Closing an energy window from both sides: 6 electrons in 5 orbitals of thiirene with its C2–H5 bond stretched to 1.25 Å

Thiirene (C₂H₂S, SMILES C1=CS1, with its heavy atoms numbered from the left), with its C2–H5 bond stretched from 1.06 to 1.25 Å. Bond lengths in Å: C1–C2 1.28. We keep 6 electrons in 5 delocalized RHF/cc-pVDZ orbitals, named by their main parts, and freeze the other 24. Filled in the mean field: 1 = σ(C2–H5), 2 = π(C1–C2) + p(S), 3 = π(C1–C2) − p(S). Empty: 4 = π*(C1–C2), 5 = σ*(C2–H5).

H = Σ h_pq E_pq + ½ Σ (pq|rs)(E_pq E_rs − δ_qr E_ps), where E_pq = a_p†a_q + b_p†b_q, and a and b annihilate up and down electrons. Our bounds are for this finite model, defined by these rounded integrals, with h_pq = h_qp, (pq|rs) = (qp|rs) = (rs|pq) and all others zero. All energies are in millihartree.
h11 = −2459, h22 = −2105, h33 = −1760, h44 = −1838, h55 = −1710, h15 = −239, h23 = −123, h24 = 174, h34 = 115
(11|11) = 648, (11|22) = 315, (11|33) = 249, (11|44) = 391, (11|55) = 609, (22|22) = 397, (22|33) = 342, (22|44) = 415, (22|55) = 303, (33|33) = 379, (33|44) = 311, (33|55) = 241, (44|44) = 507, (44|55) = 373, (55|55) = 630
(12|12) = 12, (13|13) = 6, (14|14) = 32, (15|15) = 154, (23|23) = 89, (24|24) = 97, (25|25) = 7, (34|34) = 42, (35|35) = 4, (45|45) = 20
(11|15) = 30, (11|23) = 68, (11|24) = −97, (11|34) = −64, (22|15) = 67, (22|23) = 39, (33|15) = 44, (33|23) = −43, (33|24) = 1, (44|15) = 95, (44|23) = 101, (44|24) = −2, (55|15) = −11, (55|23) = 64, (55|24) = −90, (55|34) = −60
(12|13) = 9, (12|14) = −18, (12|25) = 8, (12|35) = 6, (12|45) = −14, (13|14) = −14, (13|25) = 6, (13|35) = 4, (13|45) = −10, (14|25) = −13, (14|35) = −10, (14|45) = 23, (15|23) = 24, (15|24) = −33, (15|34) = −22, (23|34) = 1, (24|34) = 62, (25|35) = 5, (25|45) = −11, (35|45) = −8

We want a narrow window on the energy E of the lowest singlet. Is the lower bound or the trial state more at fault? The variational 2-RDM (two-electron reduced density matrix) lower bound, or bootstrap, is a semidefinite program. Its unknowns are the one- and two-body moments (expectation values), and it minimizes ⟨H⟩ under conditions that the true state meets. The moments that it finds, the minimizer, need not be those of any state. They can be taken real, and averaged over spin rotations and the changes of orbitals' signs that leave H unchanged. We start with the sum rules ⟨N⟩ = 6, ⟨E_pq N⟩ = 6⟨E_pq⟩ and ⟨S²⟩ = 0, and with ⟨O†O⟩ ≥ 0 for every O that removes two electrons (the P condition), adds two (Q) or moves one (G). At each step we try further conditions, going on to larger ones, up to a limit, if none gains much. We shortlist them by their results, and from that list keep the cheapest that gains at least two thirds as much as the best. We then try some larger trial states, and take the smallest that would gain more than that condition did. As if full CI were out of reach, we allow at most 42 coefficients.

For orbital 1, say, α1 = a1†a1, β1 = b1†b1, α1′ = 1 − α1, n1 = E11, m1 = 2 − n1, and z1 and d1 project on zero and double occupation. A configuration lists the number of electrons in each orbital. The upper bound comes from a cheap configuration-interaction (CI) trial state, here CI in the configurations 22200, 02202 and 20220, at −7840.858. Its main configurations, with their weights rounded down, are 22200 97.7%, 20220 1.1%, 02202 1.1%. We start from the minimizer's likeliest configuration, and add others, now and later, in order of their gains in perturbation theory. Numbers are computed in floating point unless they are called proved. Proved bounds are rounded outwards. Unproved energies and gains can be off by 1 in their last digit, as we round them so that they add up. Working uses the printed numbers, an expectation value given without working uses the unrounded moments, and a 0 may be a small number rounded.

Step 1. P, Q and G give −7864.599, which leaves a gap of 23.741. We show a few of the moments, rounded, in units of 10⁻⁴. We mostly pick ones that differ a lot from the trial state's, or that a test below depends on.
moment | meaning | trial state | minimizer
m3 | holes in orbital 3 | 0 | 361
n4 | electrons in π*(C1–C2) | 225 | 864
z1 | σ(C2–H5) empty | 112 | 143
m3n4 | holes in orbital 3 times electrons in π*(C1–C2) | 0 | 721
E32 | an electron from orbital 2 to orbital 3 | 0 | −425
E21E54 | electrons from σ(C2–H5) to orbital 2 and from π*(C1–C2) to σ*(C2–H5) | 0 | 308
E42E43 | electrons from orbital 2 to π*(C1–C2) and from orbital 3 to π*(C1–C2) | 0 | −1969
Against the trial state, the minimizer changes the terms of H that move no electrons by +31.52. Among the others, it saves most on moving two electrons from orbitals 2 and 3 to π*(C1–C2) (−24.42), then an electron from orbital 2 to orbital 3 (−11.45).
With K = n4 + n5 electrons excited, ⟨K(K − 1)⟩/⟨K⟩ would be 1 for double excitations alone. It is 1.00 in the trial state and 1.28 in the minimizer, whose excitations come in larger bunches.

Erdahl's T1 condition is ⟨O†O + OO†⟩ ≥ 0 for any sum O of products of three annihilators. The three-body terms cancel. T2 is like T1, but for products of a creator followed by two annihilators. The negative eigenvalues of the whole T1 matrix, over spin orbitals, add up to −476 in those units, with most weight on products of the orbitals 145 (15%), 125 (9%), 124 (8%) and 245 (8%). Those of T2 add up to −2866, led by 4†15 (8%), 5†15 (5%), 1†14 (5%) and 2†15 (4%).

To find the numbered tests, we scan thousands of simple inequalities at the minimizer, and pick a few that it breaks, favouring short ones with a large estimated gain.

(1) This tests the amplitude for moving two electrons from σ(C2–H5) and π*(C1–C2) to orbital 2 and σ*(C2–H5) with the T2 operators u = b1†a1a5 and v = b2†a1a4, writing (u,v) for ⟨u†v + vu†⟩.
(u,u) = ⟨α1β1′α5 + α1′β1α5′⟩ = ⟨α1′ − α1′β1′ − α1′α5 + β1′α5⟩ = 145 − 143 − 145 + 143 = 0
(v,v) = ⟨α1β2′α4 + α1′β2α4′⟩ = ⟨α1′ − α1′β2′ − α1′α4 + β2′α4⟩ = 145 − 24 − 40 + 250 = 331
(u,v) = ⟨−a5†b2†b1a4⟩ = −74
For O = 5u + v, (O,O) = 25(0) + 331 + 10(−74) = −409, which is impossible. The trial state gives 224.

T2′ extends T2 by letting each of its two squares add its own single annihilators, on any of the same orbitals, to O. Braces limit O to some orbitals. Three sets in braces give the orbitals for each of O's three factors. Doublet or quartet limits O to that spin. We can ask that a few orbitals have a positive reduced density matrix, with only the electron numbers and spins that the other orbitals can complete. Its higher moments are new unknowns, shared with any other condition on those orbitals.
A condition's cost is its number of Lagrange multipliers: one for an equation or inequality, and r(r + 1)/2 for each spin block with r rows, which makes 1000 for P, Q and G. Its least eigenvalue is that of its matrix at the current minimizer, in the moments' units, with a row for each distinct product of operators. Its gain is the rise in the bound when we add it and solve again. A density matrix has a row for each allowed state. Higher moments are chosen to make the least eigenvalue as large as possible, even where kept conditions share them.
To search for good orbitals for a type of condition, we estimate the gains of many choices, solve with up to three of the most promising, and list the best. Other candidates may just take the orbitals of a numbered test. In all we solve with 13 conditions, and list 6.
condition | cost | least eigenvalue | gain
T1 on {1,4,5} | 37 | −9.1 | 0.614
quartet T2 on {1,4,5} | 45 | −20 | 0.584
T2 on {1,2}†{1}{4,5} | 46 | −16 | 0.804
density matrix of {1,4,5} | 91 | −3.0 | 1.341
(1) for every choice of orbitals | 120 | – | 0.830
T2′ on {1,2}†{1}{4,5} | 146 | −16 | 0.851
We keep the density matrix of {1,4,5}, and the gap falls to 22.400.

We can also lower the upper bound. The trial state has 3 coefficients, one for each spin-adapted configuration, and we try some with more.
trial state | coefficients | fall in energy
the same CI with 21120, 11211, 22020 and 12111 added | 9 | 19.683
CI with a fixed number of electrons in each group of orbitals (2 in {1,5}, 2 in {2,4}, 2 in {3}) | 10 | 2.552
CI with no singly occupied orbital (DOCI) | 10 | 2.182
CISD (up to two electrons moved from 22200) | 28 | 20.249
We move to the same CI with 21120, 11211, 22020 and 12111 added, at −7860.541, and the gap falls to 2.717.

Step 2.
moment | meaning | trial state | minimizer
z1 | σ(C2–H5) empty | 105 | 136
m1n4 | holes in σ(C2–H5) times electrons in π*(C1–C2) | 31 | 133
n4n5 | electrons in π*(C1–C2) times electrons in σ*(C2–H5) | 31 | 119
E51² | a pair from σ(C2–H5) to σ*(C2–H5) | −1992 | −2205
E21E54 | electrons from σ(C2–H5) to orbital 2 and from π*(C1–C2) to σ*(C2–H5) | 251 | 287
⟨K(K − 1)⟩/⟨K⟩ is 1.18, against 1.00 in the trial state.

The negative eigenvalues of T1 add up to −229, led by 145 (22%), 125 (12%), 124 (11%) and 245 (11%). Those of T2 add up to −1278, led by 1†14 (6%), 5†45 (6%), 1†15 (6%) and 5†15 (6%).

(2) This tests the amplitude for moving two electrons from σ(C2–H5) and π*(C1–C2) to orbital 2 and σ*(C2–H5) with the T2 operators u = b1†a1a5, v = b2†a1a4 and w = b3†a1a4.
(u,u) = ⟨α1β1′α5 + α1′β1α5′⟩ = ⟨α1′ − α1′β1′ − α1′α5 + β1′α5⟩ = 142 − 136 − 136 + 135 = 5
(v,v) = ⟨α1β2′α4 + α1′β2α4′⟩ = ⟨α1′ − α1′β2′ − α1′α4 + β2′α4⟩ = 142 − 19 − 33 + 248 = 338
(w,w) = ⟨α1β3′α4 + α1′β3α4′⟩ = ⟨α1′ − α1′β3′ − α1′α4 + β3′α4⟩ = 142 − 13 − 33 + 180 = 276
(u,v) = ⟨−a5†b2†b1a4⟩ = −66
(u,w) = ⟨−a5†b3†b1a4⟩ = −58
(v,w) = ⟨b3†b2α1′ − b3†b2α4⟩ = −16 − (−211) = 195
For O = 8u + v + w, (O,O) = 64(5) + 338 + 276 + 16(−66) + 16(−58) + 2(195) = −660, which is impossible. The trial state gives 85.

We solve with 9 conditions, and list 6.
condition | cost | least eigenvalue | gain
(2) alone | 1 | – | 0.535
density matrix of {1,2,4} | 91 | −0.18 | 0.038
T2 on {1,2,3}†{1}{4,5} | 99 | −13 | 0.537
T1 on {1,5}{1,5}{2,3,4,5} | 111 | −28 | 0.837
T2′ on {1,2}†{1}{4,5} | 146 | −13 | 0.227
T2′ on {1,5}†{1}{2,3,4} | 274 | −37 | 0.581
We keep T1 on {1,5}{1,5}{2,3,4,5}, and the gap falls to 1.880.

trial state | coefficients | fall in energy
the same CI with 02220 and 01122 added | 11 | 0.907
the same CI with 02220, 01122, 00222 and 02022 added | 13 | 1.548
the same CI with 02220, 01122, 00222, 02022, 12201, 22110, 12021 and 11121 added | 18 | 1.666
CI with at most two singly occupied orbitals | 40 | −1.563
We move to the same CI with 02220 and 01122 added, at −7861.448, and the gap falls to 0.973.

Step 3. The unit is now 10⁻⁵.
moment | meaning | trial state | minimizer
d4 | π*(C1–C2) doubly occupied | 3871 | 4027
m3 | holes in orbital 3 | 3318 | 3523
n4 | electrons in π*(C1–C2) | 8058 | 8403
m2n4 | holes in orbital 2 times electrons in π*(C1–C2) | 9173 | 9505
E51² | a pair from σ(C2–H5) to σ*(C2–H5) | −20374 | −21185
Against the trial state, the minimizer changes the terms of H that move no electrons by +2.71. Among the others, it saves most on moving a pair from σ(C2–H5) to σ*(C2–H5) (−1.25), then two electrons from σ(C2–H5) and orbital 2 to π*(C1–C2) and σ*(C2–H5) (−0.56), then a pair from orbital 2 to π*(C1–C2) (−0.56).

The negative eigenvalues of T1 add up to −431, led by 145 (12%), 245 (12%), 155 (10%) and 115 (9%). Those of T2 add up to −2379, led by 4†15 (9%), 1†24 (7%), 2†15 (6%) and 5†24 (5%).

(3) This tests the amplitude for moving two electrons from orbital 2 and π*(C1–C2) to σ(C2–H5) and σ*(C2–H5) with the T2 operators u = b4†a4a5, v = b1†a2a4 and w = b1†a3a4.
(u,u) = ⟨α4β4′α5 + α4′β4α5′⟩ = ⟨β4 − α4β4 + α4α5 − β4α5⟩ = 4202 − 4027 + 51 − 218 = 8
(v,v) = ⟨β1′α2α4 + β1α2′α4′⟩ = ⟨α2′ − β1′α2′ + β1′α4 − α2′α4⟩ = 2417 − 130 + 173 − 2389 = 71
(w,w) = ⟨β1′α3α4 + β1α3′α4′⟩ = ⟨α3′ − β1′α3′ + β1′α4 − α3′α4⟩ = 1762 − 86 + 173 − 1718 = 131
(u,v) = ⟨a5†b1†b4a2⟩ = 30
(u,w) = ⟨a5†b1†b4a3⟩ = 16
(v,w) = ⟨−a3†a2 + a3†a2β1′ + a3†a2α4⟩ = −(−2049) + (−102) + (−2014) = −67
For O = 4u − 2v − w, (O,O) = 16(8) + 4(71) + 131 − 16(30) − 8(16) + 4(−67) = −333, which is impossible. The trial state gives 148.

We solve with 18 conditions, and list 9. From a long list like this one we also drop some at random, but never the best of all.
condition | cost | least eigenvalue | gain
(3) with any coefficients | 6 | −18 | 0.012
T2′ on {1,5}†{1}{2,3,4} | 274 | 1.8 | 0.000
quartet T2 on {1,2,3,5} | 300 | −15 | 0.055
density matrices of {1,2,3}, {1,2,4}, {1,2,5} and {2,4,5} | 364 | −1.6 | 0.035
T2′ on {1,2,3} | 606 | −7.2 | 0.014
quartet T2 on {2,3,4,5}†{1,3,4,5}{2,3,4,5} | 820 | −53 | 0.099
all of T1 | 875 | −54 | 0.113
quartet T2 | 1275 | −55 | 0.118
T2 on {1,2,4,5}†{2,3,4}{1,2,3,4,5} | 4236 | −46 | 0.121
The last addition has cut the gain of T2′ on {1,5}†{1}{2,3,4} from 0.581 to 0.000. We keep quartet T2 on {2,3,4,5}†{1,3,4,5}{2,3,4,5}, and the gap falls to 0.874.

trial state | coefficients | fall in energy
the same CI with 00222 and 02022 added | 13 | 0.641
the same CI with 00222, 02022, 12201 and 22110 added | 15 | 0.724
the same CI with 00222, 02022, 12201, 22110, 12021, 21102, 20202 and 11121 added | 20 | 0.783
We move to the same CI with 00222 and 02022 added, at −7862.089, and the gap falls to 0.233.

We stop here, as the gap is under 0.3.

These three additions cost 1022. Leaving out each addition in turn would lose 0.035, 0.053 and 0.099. For comparison, with the last trial state, P, Q and G would leave 0.234 with all of T1 at a cost of 875, or 0.166 with all of T2′ at a cost of 10455.

For the conditions that we kept, the Lagrange multipliers write H as a constant plus terms with nonnegative expectation values (a sum-of-squares certificate, too long to print). Rounding them and the trial state, checking in exact arithmetic and rounding the result outwards proves −7862.323 ≤ E ≤ −7862.088.
Evaluating the certificate in the trial state shows where the remaining gap is, rounded so as to add up: 0.004 in P, 0.029 in Q, 0.074 in G, 0.021 in the density matrix of {1,4,5}, 0.062 in T1 on {1,5}{1,5}{2,3,4,5} and 0.043 in quartet T2 on {2,3,4,5}†{1,3,4,5}{2,3,4,5}. Full CI, which is affordable here, gives −7862.250, so 0.161 of the gap is the trial state's own error.